Consistent marginals for the interacting cluster chain

Each site n ∈ ℤ has a spin ½, with Pauli matrices Xₙ, Yₙ, Zₙ, and

H = Σₙ [−XₙZₙ₊₁Xₙ₊₂ − 0.5 Zₙ − 2 ZₙZₙ₊₁].

Bound the ground-state energy per site, e, by requiring a cluster's density matrix to look translation invariant.

Gaps and percentages come from the printed, rounded numbers, unless stated otherwise.

On sites 1…5, sharing each term equally among its copies gives

K = −(1/3) (X₁Z₂X₃ + X₂Z₃X₄ + X₃Z₄X₅) − (1/10) (Z₁ + Z₂ + Z₃ + Z₄ + Z₅) − (1/2) (Z₁Z₂ + Z₂Z₃ + Z₃Z₄ + Z₄Z₅),

whose translates add up to H. The sectors of K begin at −2.5940 for even parity of the number of steps down from all spins up and −1.701 for odd. So e ≥ −2.5940 (bounds are verified and rounded outwards). Averaged over translations, the true state has the same reduced density matrix (marginal) on sites 1…4 and on 2…5, and minimizing ⟨K⟩ under that condition raises the bound to −2.5633. To see what matters, each row below requires one more operator to have the same mean on all its copies in the cluster. Each was picked for its gain and simplicity, from up to 13 tried at that step.

operator | copies' means in the previous optimal density matrix | e ≥ | part of the full gain so far | lost if only this row is dropped (from unrounded values)
ZₙZₙ₊₂ | 0.976, 1.000, 0.976 | −2.5788 | 50% | 19%
ZₙZₙ₊₁ | 0.969, 0.956, 0.956, 0.969 | −2.5676 | 86% | 34%
Zₙ | 0.985, 0.973, 0.976, 0.973, 0.985 | −2.5642 | 97% | 9%
XₙZₙ₊₁Xₙ₊₂ | 0.131, 0.155, 0.131 | −2.5634 | 99.7% | 3%

The multipliers of these conditions add terms that cancel between translates. Rounded, they give the certificate

K′ = −0.4 X₁Z₂X₃ − 0.2 X₂Z₃X₄ − 0.4 X₃Z₄X₅ + 0.3 Z₁ − 1.1 Z₃ + 0.3 Z₅ − 0.1 Z₁Z₂ − 0.9 Z₂Z₃ − 0.9 Z₃Z₄ − 0.1 Z₄Z₅ − 0.4 Z₁Z₃ + 0.8 Z₂Z₄ − 0.4 Z₃Z₅.

The sectors of K′ begin at −2.56511 for even parity and −2.462 for odd. So e ≥ −2.5652. The last row's −2.5634 uses the multipliers before rounding, and the full −2.5633 uses all the conditions, in separate certificates.

Matrix-product states of bond dimension χ give e ≤ −2.527 (χ = 2), −2.55652 (χ = 4) and −2.55655 (χ = 8 to 32). The best product state found has −2.50000, so the correlation energy is about 0.05655. The table's three lower bounds impose no condition, equal means for the terms of H, and equal marginals. The gap from the third to −2.55655 is given relative to the correlation energy.

cluster | states | no condition | terms of H | marginals | gap | time
1, 2, 3 | 8 | −2.706 | −2.620 | −2.620 | 112% | 0.02 s
1…4 | 16 | −2.620 | −2.620 | −2.620 | 112% | 0.01 s
1…5 | 32 | −2.5940 | −2.570 | −2.5633 | 12% | 0.02 s
1…6 | 64 | −2.584 | −2.5636 | −2.5633 | 12% | 0.04 s
1…7 | 128 | −2.578 | −2.5583 | −2.55752 | 1.7% | 0.4 s

Hence −2.55752 ≤ e ≤ −2.55655. The lower bound comes from the marginals on sites 1…7, by a separate certificate that is not printed. On sites 1…7, operators outside H close 45% of the gap left at −2.5583.

uncertified mean | optimum on 5 spins | on 7 | trial state
XₙZₙ₊₁Xₙ₊₂ | 0.137 | 0.119 | 0.115
Zₙ | 0.983 | 0.986 | 0.986
ZₙZₙ₊₁ | 0.968 | 0.973 | 0.974
ZₙZₙ₊₂ | 0.983 | 0.985 | 0.986

The optimum has entropy 0.07 bits on sites 1…5 but 0.14 on 1…4, a drop that no translation-invariant state can have. On 1…7 the drop is 0.061 bits.

With coefficient g on O = ZₙZₙ₊₁, equal marginals within sites 1…6 and freshly optimized trial states with χ ≤ 16 give:

g | e ≥ | e ≤ | product state | gap | ⟨O⟩ at the optimum | in the trial state
−0.5 | −1.249 | −1.189 | −1.031 | 38% | 0.596 | 0.677
−1 | −1.630 | −1.605 | −1.500 | 24% | 0.868 | 0.908
−2 | −2.5633 | −2.55655 | −2.50000 | 12% | 0.968 | 0.974
−3 | −3.5420 | −3.5388 | −3.5000 | 8.2% | 0.986 | 0.988
−4 | −4.5314 | −4.5295 | −4.5000 | 6.4% | 0.992 | 0.993